Random springs in a harmonic body-centred cubic lattice: the zero-point energy

Atoms of mass 1 on the infinite body-centred cubic lattice have one displacement x each. A site has 8 neighbours. A bond costs ½K(x_i − x_j)², with K = 1. Independently, with probability 1/2, each bond has its stiffness multiplied by 9.
Bound the quantum ground-state energy per atom, e, with ħ = 1.

Bounds and ranges, including those in percent, are rounded outwards (lower ends down, upper ends up). Gaps and other percentages come from the printed bounds.

Let ξ = 1 or 9 be the factor on a bond's stiffness, so that ξ_k = ⟨ξᵏ⟩ = 5, 41, 365, 3281, 29525. With D the force-constant matrix in mass-weighted coordinates, e = ½ tr √D per atom. This is 1.3873 to 1.3874 if every ξ = 1, and 4.1619 to 4.1621 if every ξ = 9. It is jointly concave in the ξ's and, as a trace norm, jointly convex in their square roots. By Jensen's inequality, the uniform crystal with ξ = 5 gives e ≤ 3.103, and that with ξ = 4 = ⟨√ξ⟩² gives e ≥ 2.774. The latter is also the energy of two pure domains, up to rounding.

At most μ₀ = 1 mode per atom can have ω > 0. The moments μ_k = tr Dᵏ per atom are sums over closed walks on the springs. Staying on one has the weight K(1/m_i + 1/m_j), and stepping to another at the same atom ±K/m. Using one bond j times brings a factor ξ_j:
μ₁ = 8ξ₁ = 40
μ₂ = 16ξ₂ + 56ξ₁² = 2056
μ₃ = 32ξ₃ + 336ξ₁ξ₂ + 336ξ₁³ = 122560
μ₄ = 64ξ₄ + 896ξ₁ξ₃ + 504ξ₂² + 4144ξ₁²ξ₂ + 1776ξ₁⁴ = 8050008
μ₅ = 128ξ₅ + 2240ξ₁ξ₄ + 2800ξ₂ξ₃ + 14000ξ₁²ξ₃ + 15680ξ₁ξ₂² + 37920ξ₁³ξ₂ + 9600ξ₁⁵ = 566308800

Now 2e sums ω over the modes, and μ_k sums ω²ᵏ. By Hölder's inequality, e ≤ ½√(μ₀μ₁) ≤ 3.1623 and e ≥ ½√(μ₁³/μ₂) ≥ 2.7896. Polynomials that are nonnegative for ω ≥ 0 and have no odd power beyond ω, summed over the modes, do better:
(ω − 5)²(ω − 8)²(ω² + 26ω + 209) = ω⁶ − 218ω⁴ + 26601ω² − 175760ω + 334400 ≥ 0, so 351520e ≤ 334400μ₀ + 26601μ₁ − 218μ₂ + μ₃, or e ≤ 3.0519.
ω(ω − 6)²(ω − 9)²(31ω³ + 930ω² + 9999ω + 40500) = 31ω⁸ − 7578ω⁶ + 698463ω⁴ − 36452916ω² + 118098000ω ≥ 0, so 236196000e ≥ 36452916μ₁ − 698463μ₂ + 7578μ₃ − 31μ₄, or e ≥ 2.9690.

Such polynomials with n double roots need the moments up to μ_2n, and the best roots are Gauss nodes. The moments are exact, from an expansion in the fluctuations of ξ with the listed number of terms.
n | μ_2n/μ_(2n−1) | terms | e ≥ | e ≤ | gap/upper bound | seconds from n − 1 to n
2 | 65.7 | 471 | 2.9760 | 3.0514 | 2.5% | 0.004
3 | 74.0 | 8127 | 3.0157 | 3.0389 | 0.76% | 0.02
4 | 79.5 | 136135 | 3.0268 | 3.0361 | 0.31% | 0.5
5 | 83.3 | 2242047 | 3.0307 | 3.0352 | 0.15% | 12
In all, 3.0307 ≤ e ≤ 3.0352.

The random mixture lies 9.2% to 9.4% above two pure domains. At other probabilities, with n = 4:
probability | μ₁ | μ₂ | e ≥ | e ≤ | excess over domains
0.1 | 14.4 | 325.44 | 1.7686 | 1.7811 | 6.2% to 7.0%
0.25 | 24 | 840 | 2.2918 | 2.3052 | 10.1% to 10.8%
0.75 | 56 | 3720 | 3.6342 | 3.6409 | 4.7% to 5.0%
0.9 | 65.6 | 4933.44 | 3.9563 | 3.9622 | 1.8% to 2.1%